Choosing N-representability conditions beyond P, Q and G: 6 electrons in 7 orbitals of ZnNH₂⁺

ZnNH₂⁺. It lies in the yz plane. Bond lengths in Å: Zn–N 1.77; N–H4 1.02. We keep 6 electrons in 7 localized RHF/def2-SVP orbitals, and freeze the other 32. Filled in the mean field: 1 = σ(N–H4), 2 = σ(Zn–N), 3 = px(N). Empty: 4 = py(Zn), 5 = px(Zn), 6 = σ*(Zn–N), 7 = σ*(N–H4).

H = Σ h_pq E_pq + ½ Σ (pq|rs)(E_pq E_rs − δ_qr E_ps), where E_pq = a_p†a_q + b_p†b_q, and a and b annihilate up and down electrons. Our bounds are for this finite model, defined by these rounded integrals, with h_pq = h_qp, (pq|rs) = (qp|rs) = (rs|pq) and all others zero. Repulsion integrals under 12 were replaced by their mean field. All energies are in millihartree.
h11 = −3599, h22 = −3427, h33 = −3172, h44 = −1608, h55 = −1743, h66 = −2300, h77 = −2525, h12 = −260, h14 = −151, h16 = −26, h17 = −480, h26 = 652, h27 = −20, h35 = 449, h46 = 32, h47 = −46, h67 = −28
(11|11) = 754, (11|22) = 455, (11|33) = 527, (11|44) = 231, (11|55) = 263, (11|66) = 381, (11|77) = 675, (22|22) = 642, (22|33) = 530, (22|44) = 305, (22|55) = 337, (22|66) = 499, (22|77) = 434, (33|33) = 593, (33|44) = 253, (33|55) = 305, (33|66) = 428, (33|77) = 487, (44|44) = 350, (44|55) = 308, (44|66) = 309, (44|77) = 220, (55|55) = 353, (55|66) = 329, (55|77) = 249, (66|66) = 432, (66|77) = 365, (77|77) = 675
(12|12) = 24, (13|13) = 43, (16|16) = 14, (17|17) = 164, (23|23) = 68, (24|24) = 18, (25|25) = 19, (26|26) = 121, (27|27) = 24, (35|35) = 52, (36|36) = 21, (37|37) = 21, (45|45) = 20, (46|46) = 47, (56|56) = 46, (67|67) = 16
(11|12) = 41, (11|14) = 59, (11|16) = 12, (11|17) = 50, (11|26) = −123, (11|27) = 32, (11|35) = −106, (11|46) = −16, (11|47) = 12, (11|67) = 18, (22|12) = 21, (22|14) = 17, (22|17) = 114, (22|26) = −148, (22|27) = −15, (22|35) = −71, (22|47) = 12, (22|67) = 25, (33|12) = 26, (33|14) = 29, (33|17) = 122, (33|26) = −137, (33|35) = −112, (33|47) = 15, (33|67) = 26, (44|16) = −13, (44|17) = 24, (44|26) = 24, (44|35) = 15, (55|17) = 43, (66|12) = 12, (66|17) = 86, (66|26) = −87, (66|35) = −41, (66|67) = 20, (77|12) = 26, (77|14) = 52, (77|16) = 14, (77|26) = −121, (77|27) = 23, (77|35) = −97, (77|46) = −14, (77|67) = 22
(12|17) = 15, (12|26) = −13, (12|27) = 19, (12|46) = −13, (13|15) = −16, (13|23) = 27, (13|37) = 24, (14|26) = −17, (14|35) = −13, (15|23) = −13, (17|26) = −58, (17|35) = −41, (17|47) = 19, (17|67) = 12, (23|36) = −16, (23|37) = 15, (23|56) = 34, (24|46) = 28, (25|36) = 16, (25|56) = 20, (26|35) = 61, (26|47) = −12, (26|67) = −15, (27|67) = −15

How cheaply can we bound the energy E of the lowest singlet to within 0.7? The variational 2-RDM (two-electron reduced density matrix) lower bound, or bootstrap, is a semidefinite program. Its unknowns are the one- and two-body moments (expectation values), and it minimizes ⟨H⟩ under conditions that the true state meets. The moments that it finds, the minimizer, need not be those of any state. They can be taken real, and averaged over spin rotations and the changes of orbitals' signs that leave H unchanged. We start with the sum rules ⟨N⟩ = 6, ⟨E_pq N⟩ = 6⟨E_pq⟩ and ⟨S²⟩ = 0, and with ⟨O†O⟩ ≥ 0 for every O that removes two electrons (the P condition), adds two (Q) or moves one (G). At each step we try further conditions, going on to larger ones, up to a limit, if none gains much. We shortlist them by their results, and from that list keep the cheapest that meets the target, or else the cheapest that gains at least three quarters as much as the best.

For orbital 1, say, α1 = a1†a1, β1 = b1†b1, α1′ = 1 − α1, n1 = E11, m1 = 2 − n1, S1 is its spin, and s1 and d1 project on single and double occupation. A configuration lists the number of electrons in each orbital. The upper bound comes from a truncated configuration-interaction (CI) trial state, here multireference CISD (up to two electrons moved from 2220000 or 2110110), at −12675.71. Its main configurations, with their weights rounded down, are 2220000 96.6%, 2110110 0.76%, 0220002 0.65%, 2020020 0.54%, 2210100 0.42%, 2200200 0.29%. We build several such states with the help of full CI, which is affordable here, and pick one with a small error. Full CI also guides the search, by showing how much is left to gain. Numbers are computed in floating point unless they are called proved. Proved bounds are rounded outwards. Unproved energies and gains can be off by 1 in their last digit, as we round them so that they add up. Working uses the printed numbers, an expectation value given without working uses the unrounded moments, and a 0 may be a small number rounded.

Step 1. P, Q and G give −12679.07, which leaves a gap of 3.36. We show a few of the moments, rounded, in units of 10⁻⁵. We mostly pick ones that differ a lot from the trial state's, or that a test below depends on.
moment | meaning | trial state | minimizer
d7 | σ*(N–H4) doubly occupied | 698 | 852
m3 | holes in px(N) | 2203 | 2768
m1n7 | holes in σ(N–H4) times electrons in σ*(N–H4) | 3091 | 3586
m3n7 | holes in px(N) times electrons in σ*(N–H4) | 276 | 1121
S1·S7 | spin correlation of σ(N–H4) and σ*(N–H4) | −297 | −264
E21² | a pair from σ(N–H4) to σ(Zn–N) | 253 | 606
E71² | a pair from σ(N–H4) to σ*(N–H4) | −16120 | −16977
Against the trial state, the minimizer changes the terms of H that move no electrons by +6.7. Among the others, it saves most on moving a pair from σ(N–H4) to σ*(N–H4) (−1.4), then a pair from σ(Zn–N) to σ*(Zn–N) (−1.4), then two electrons from σ(Zn–N) and px(N) to px(Zn) and σ*(Zn–N) (−1.1).
With K = n4 + n5 + n6 + n7 electrons excited, ⟨K(K − 1)⟩/⟨K⟩ would be 1 for double excitations alone. It is 0.97 in the trial state and 1.39 in the minimizer, whose excitations come in larger bunches.

Erdahl's T1 condition is ⟨O†O + OO†⟩ ≥ 0 for any sum O of products of three annihilators. The three-body terms cancel. T2 is like T1, but for products of a creator followed by two annihilators. The negative eigenvalues of the whole T1 matrix, over spin orbitals, add up to −6759 in those units, with most weight on products of the orbitals 137 (14%), 256 (7%), 127 (6%) and 167 (6%). Those of T2 add up to −31035, led by 5†17 (3%), 3†26 (3%), 6†17 (3%) and 7†17 (3%).

To find the numbered tests, we scan thousands of simple inequalities at the minimizer, and pick a few that it breaks, favouring short ones with a large estimated gain.

(1) The spin of σ(N–H4) can couple to σ*(N–H4) only while that holds one electron, and S1·S7 is −¾ in a singlet and ¼ in a triplet. So S1·S7 ≥ −¾ s7.
⟨¾ s7 + S1·S7⟩ = ¾(292) + (−264) = −45, which is impossible. The trial state gives 6.3.

(2) This tests the amplitude for moving a pair from σ(N–H4) to σ(Zn–N) with the T1 operators u = a1b1a7 and v = a2b2a7, writing (u,v) for ⟨u†v + vu†⟩.
(u,u) = ⟨α1β1α7 + α1′β1′α7′⟩ = ⟨α7 + α1′β1′ − α1′α7 − β1′α7⟩ = 999 + 775 − 985 − 808 = −19, which is already impossible
(v,v) = ⟨α2β2α7 + α2′β2′α7′⟩ = ⟨α7 + α2′β2′ − α2′α7 − β2′α7⟩ = 999 + 760 − 202 − 171 = 1386
(u,v) = ⟨a2†b2†b1a1⟩ = 303
For O = 6u − v, (O,O) = 36(−19) + 1386 − 12(303) = −2934, which is impossible. The trial state gives 922.

Braces limit O to some orbitals. Three sets in braces give the orbitals for each of O's three factors. Doublet or quartet limits O to that spin. We can ask that a few orbitals have a positive reduced density matrix, with only the electron numbers and spins that the other orbitals can complete. Its higher moments are new unknowns, shared with any other condition on those orbitals.
A condition's cost is its number of Lagrange multipliers: one for an equation or inequality, and r(r + 1)/2 for each spin block with r rows, which makes 3724 for P, Q and G. Its least eigenvalue is that of its matrix at the current minimizer, in the moments' units, with a row for each distinct product of operators. Its gain is the rise in the bound when we add it and solve again. A density matrix has a row for each allowed state. Higher moments are chosen to make the least eigenvalue as large as possible, even where kept conditions share them.
To search for good orbitals for a type of condition, we estimate the gains of many choices, solve with up to three of the most promising, and list the best. Other candidates may just take the orbitals of a numbered test. In all we solve with 18 conditions, and list 8.
condition | cost | least eigenvalue | gain
(2) with any coefficients | 3 | −81 | 0.19
T1 on {7}{1,2}{1,2} | 11 | −94 | 0.22
(1) for every choice of orbitals | 42 | – | 0.07
quartet T2 on {1,5,7} | 45 | −98 | 0.22
density matrix of {1,6,7} | 105 | −10 | 0.35
T2 on {1,5,7} | 423 | −111 | 0.22
T2 on {3,5,6,7}†{1,3}{6,7} | 664 | −100 | 0.32
T1 on {1,2}{3,5,7}{1,2,3,5,6} | 940 | −197 | 0.65
We keep T1 on {1,2}{3,5,7}{1,2,3,5,6}, and the gap falls to 2.71.

Step 2.
moment | meaning | trial state | minimizer
m1m3 | holes in σ(N–H4) times holes in px(N) | 274 | 950
m1n7 | holes in σ(N–H4) times electrons in σ*(N–H4) | 3091 | 3444
m3n7 | holes in px(N) times electrons in σ*(N–H4) | 276 | 1019
E31² | a pair from σ(N–H4) to px(N) | 217 | 375
E71² | a pair from σ(N–H4) to σ*(N–H4) | −16120 | −16824
⟨K(K − 1)⟩/⟨K⟩ is 1.33, against 0.97 in the trial state.

The negative eigenvalues of T1 add up to −4205, led by 127 (6%), 137 (6%), 167 (6%) and 157 (5%). Those of T2 add up to −20962, led by 3†17 (3%), 5†17 (2%), 3†26 (2%) and 7†17 (2%).

(3) This tests the amplitude for moving a pair from σ(N–H4) to px(N) with the T1 operators u = a1b1a7, v = a2b2a7 and w = a3b3a7.
(u,u) = ⟨α1β1α7 + α1′β1′α7′⟩ = ⟨α7 + α1′β1′ − α1′α7 − β1′α7⟩ = 998 + 751 − 957 − 765 = 27
(v,v) = ⟨α2β2α7 + α2′β2′α7′⟩ = ⟨α7 + α2′β2′ − α2′α7 − β2′α7⟩ = 998 + 715 − 156 − 130 = 1427
(w,w) = ⟨α3β3α7 + α3′β3′α7′⟩ = ⟨α7 + α3′β3′ − α3′α7 − β3′α7⟩ = 998 + 526 − 257 − 253 = 1014
(u,v) = ⟨a2†b2†b1a1⟩ = 186
(u,w) = ⟨a3†b3†b1a1⟩ = 188
(v,w) = ⟨a3†b3†b2a2⟩ = 276
For O = 9u − v − w, (O,O) = 81(27) + 1427 + 1014 − 18(186) − 18(188) + 2(276) = −1552, which is impossible. The trial state gives 1171. Mixing in 1552/2723 ≈ 57% of the trial state would repair it, so alone it can close at most that much of the gap.

We solve with 15 conditions, and list 7.
condition | cost | least eigenvalue | gain
(3) alone | 1 | – | 0.04
quartet T2 on {1,4,7} | 45 | −37 | 0.07
T1 on {7}{1,2,3}{1,2,3} | 51 | −21 | 0.05
density matrix of {1,4,7} | 105 | −7.0 | 0.14
density matrix of {1,6,7} | 105 | −3.6 | 0.15
T1 on {1,2,4,6,7} | 875 | −121 | 0.55
T1 on {1,7}{1,2,3}{2,3,4,6,7} | 925 | −117 | 0.47
We keep T1 on {1,2,4,6,7}, and the gap falls to 2.16.

Step 3.
moment | meaning | trial state | minimizer
d7 | σ*(N–H4) doubly occupied | 698 | 787
m3 | holes in px(N) | 2203 | 2613
m1n7 | holes in σ(N–H4) times electrons in σ*(N–H4) | 3091 | 3351
m3n7 | holes in px(N) times electrons in σ*(N–H4) | 276 | 642
E71² | a pair from σ(N–H4) to σ*(N–H4) | −16120 | −16692
⟨K(K − 1)⟩/⟨K⟩ is 1.16, against 0.97 in the trial state.

The negative eigenvalues of T1 add up to −1854, led by 137 (12%), 157 (7%), 117 (6%) and 266 (5%). Those of T2 add up to −9727, led by 7†17 (3%), 3†17 (3%), 3†26 (3%) and 5†17 (2%).

(4) W = 8 S1·S7 + 3 S5·S7 vanishes unless σ*(N–H4) has an unpaired electron. If only orbital 1 has one too, W ≥ −6, and if only 5 has, W ≥ −9/4. If both have, W is 11/4 in the quartet and −25/4 or ¾ in the doublets. So W ≥ −(25/4) s7.
⟨(25/4) s7 + 8 S1·S7 + 3 S5·S7⟩ = (25/4)(375) + 8(−306) + 3(−21) ≈ −167, which is impossible. The trial state gives 145.

(5) This tests the amplitude for moving a pair from σ(N–H4) to px(N) with the T1 operators u = a1b1a7, v = a3b3a7, w = a1b3a5 and x = a2b2a7.
(u,u) = ⟨α1β1α7 + α1′β1′α7′⟩ = ⟨α7 + α1′β1′ − α1′α7 − β1′α7⟩ = 22
(v,v) = ⟨α3β3α7 + α3′β3′α7′⟩ = ⟨α7 + α3′β3′ − α3′α7 − β3′α7⟩ = 1165
(w,w) = ⟨α1β3α5 + α1′β3′α5′⟩ = ⟨α5 + α1′β3′ − α1′α5 − β3′α5⟩ = 768
(x,x) = ⟨α2β2α7 + α2′β2′α7′⟩ = ⟨α7 + α2′β2′ − α2′α7 − β2′α7⟩ = 1433
(u,v) = ⟨a3†b3†b1a1⟩ = 201
(u,w) = ⟨a7†b1†b3a5⟩ = 15
(u,x) = ⟨a2†b2†b1a1⟩ = 148
(v,w) = ⟨a3†a7†a5a1⟩ = 517
(v,x) = ⟨a3†b3†b2a2⟩ = 313
(w,x) = 0
For O = 12u − 2v + w − x, (O,O) = 144(22) + 4(1165) + 768 + 1433 − 48(201) + 24(15) − 24(148) − 4(517) + 4(313) − 2(0) = −3627, which is impossible. The trial state gives 2315. So alone it can close at most 3627/5942 ≈ 61% of the gap.

We solve with 36 conditions, and list 12. From a long list like this one we also drop some at random, but never the best of all.
condition | cost | least eigenvalue | gain
(5) alone | 1 | – | 0.03
(5) with any coefficients | 10 | −25 | 0.03
density matrix of {1,5,7} | 105 | −2.0 | 0.09
(4) for every choice of orbitals | 210 | – | 0.02
quartet T2 on {1,3,5,7} | 300 | −60 | 0.13
T2 on {1,3,7} | 423 | −29 | 0.07
T1 on {1,2,3,5,7} | 875 | −64 | 0.13
density matrix of {1,3,4,7} | 902 | −1.4 | 0.19
T1 on {1,7}{1,2,3}{2,3,4,6,7} | 925 | −38 | 0.13
quartet T2 on {1,2,3,5,6,7}†{1,5,6,7}{2,5,6,7} | 1830 | −46 | 0.19
T1 on {1,2,3,4,6,7} | 2695 | −71 | 0.34
all of T1 | 6958 | −87 | 0.77
We keep all of T1, and the gap falls to 1.39.

Step 4. The unit is now 10⁻⁴.
moment | meaning | trial state | minimizer
m3 | holes in px(N) | 220 | 249
n5 | electrons in px(Zn) | 211 | 233
m3n5 | holes in px(N) times electrons in px(Zn) | 272 | 308
E62² | a pair from σ(Zn–N) to σ*(Zn–N) | −1455 | −1521
E71² | a pair from σ(N–H4) to σ*(N–H4) | −1612 | −1661
Against the trial state, the minimizer changes the terms of H that move no electrons by +3.69. Among the others, it saves most on moving a pair from σ(N–H4) to σ*(N–H4) (−0.81), then a pair from σ(Zn–N) to σ*(Zn–N) (−0.80), then two electrons from σ(N–H4) and σ(Zn–N) to σ*(Zn–N) and σ*(N–H4) (−0.76).

The whole T1 matrix has hardly any negative part. The negative eigenvalues of T2 add up to −143, led by 7†17 (6%), 2†26 (5%), 6†26 (4%) and 1†17 (3%).

T2′ extends T2 by letting each of its two squares add its own single annihilators, on any of the same orbitals, to O.
We solve with 6 conditions, and list 3.
condition | cost | least eigenvalue | gain
T1 on {1,2,3,4,5,6} | 2695 | 0.23 | 0.00
T2 on {1,2,3,5,6,7}†{2,3,5,6}{2,3,5,6} | 5322 | −1.1 | 0.02
T2′ on {1,2,4,5,6,7}†{1,2,3,6}{1,2,3,5,6} | 14391 | −3.4 | 0.26
We keep T2′ on {1,2,4,5,6,7}†{1,2,3,6}{1,2,3,5,6}, and the gap falls to 1.13.

Step 5.
moment | meaning | trial state | minimizer
m3 | holes in px(N) | 220 | 248
n5 | electrons in px(Zn) | 211 | 228
m3n7 | holes in px(N) times electrons in σ*(N–H4) | 28 | 46
E62² | a pair from σ(Zn–N) to σ*(Zn–N) | −1455 | −1501
E71² | a pair from σ(N–H4) to σ*(N–H4) | −1612 | −1658

The negative eigenvalues of T2 add up to −108, led by 7†17 (7%), 1†17 (6%), 2†26 (3%) and 7†14 (3%).

We solve with 11 conditions, and list 8.
condition | cost | least eigenvalue | gain
density matrix of {1,2,4,7} | 902 | −0.05 | 0.05
density matrices of {1,2,4,7} and {1,4,6,7} | 1804 | −0.05 | 0.06
T2 on {1,2,4,7} | 2380 | −0.71 | 0.01
T2 on {1,2,3,5,6,7}†{2,3,5,6}{2,3,5,6} | 5322 | 0.15 | 0.00
T2 on {1,2,4,6,7} | 9150 | −2.0 | 0.04
quartet T2 | 10878 | −1.5 | 0.06
T2 on {1,2,3,4,6,7} | 27531 | −2.1 | 0.04
all of T2 | 69874 | −4.5 | 0.50
We keep all of T2, and the gap falls to 0.63.

These five additions cost 93038, and meet the target. Leaving out each addition in turn would lose 0.00, 0.00, 0.00, 0.00 and 0.50. So T2′ on {1,2,4,5,6,7}†{1,2,3,6}{1,2,3,5,6}, the costliest that the target can spare, could now be dropped, which would save 14391 and leave a gap of 0.63. For comparison, P, Q and G would leave 1.39 with all of T1 at a cost of 6958, or 0.63 with all of T2′ at a cost of 74781.

For the conditions that we kept, the Lagrange multipliers write H as a constant plus terms with nonnegative expectation values (a sum-of-squares certificate, too long to print). Rounding them and the trial state, checking in exact arithmetic and rounding the result outwards proves −12676.35 ≤ E ≤ −12675.70.
Evaluating the certificate in the trial state shows where the remaining gap is, rounded so as to add up: 0.03 in P, 0.02 in Q, 0.10 in G and 0.48 in all of T2. The other conditions have under 0.01 each. Full CI gives −12676.22, so 0.51 of the gap is the trial state's own error.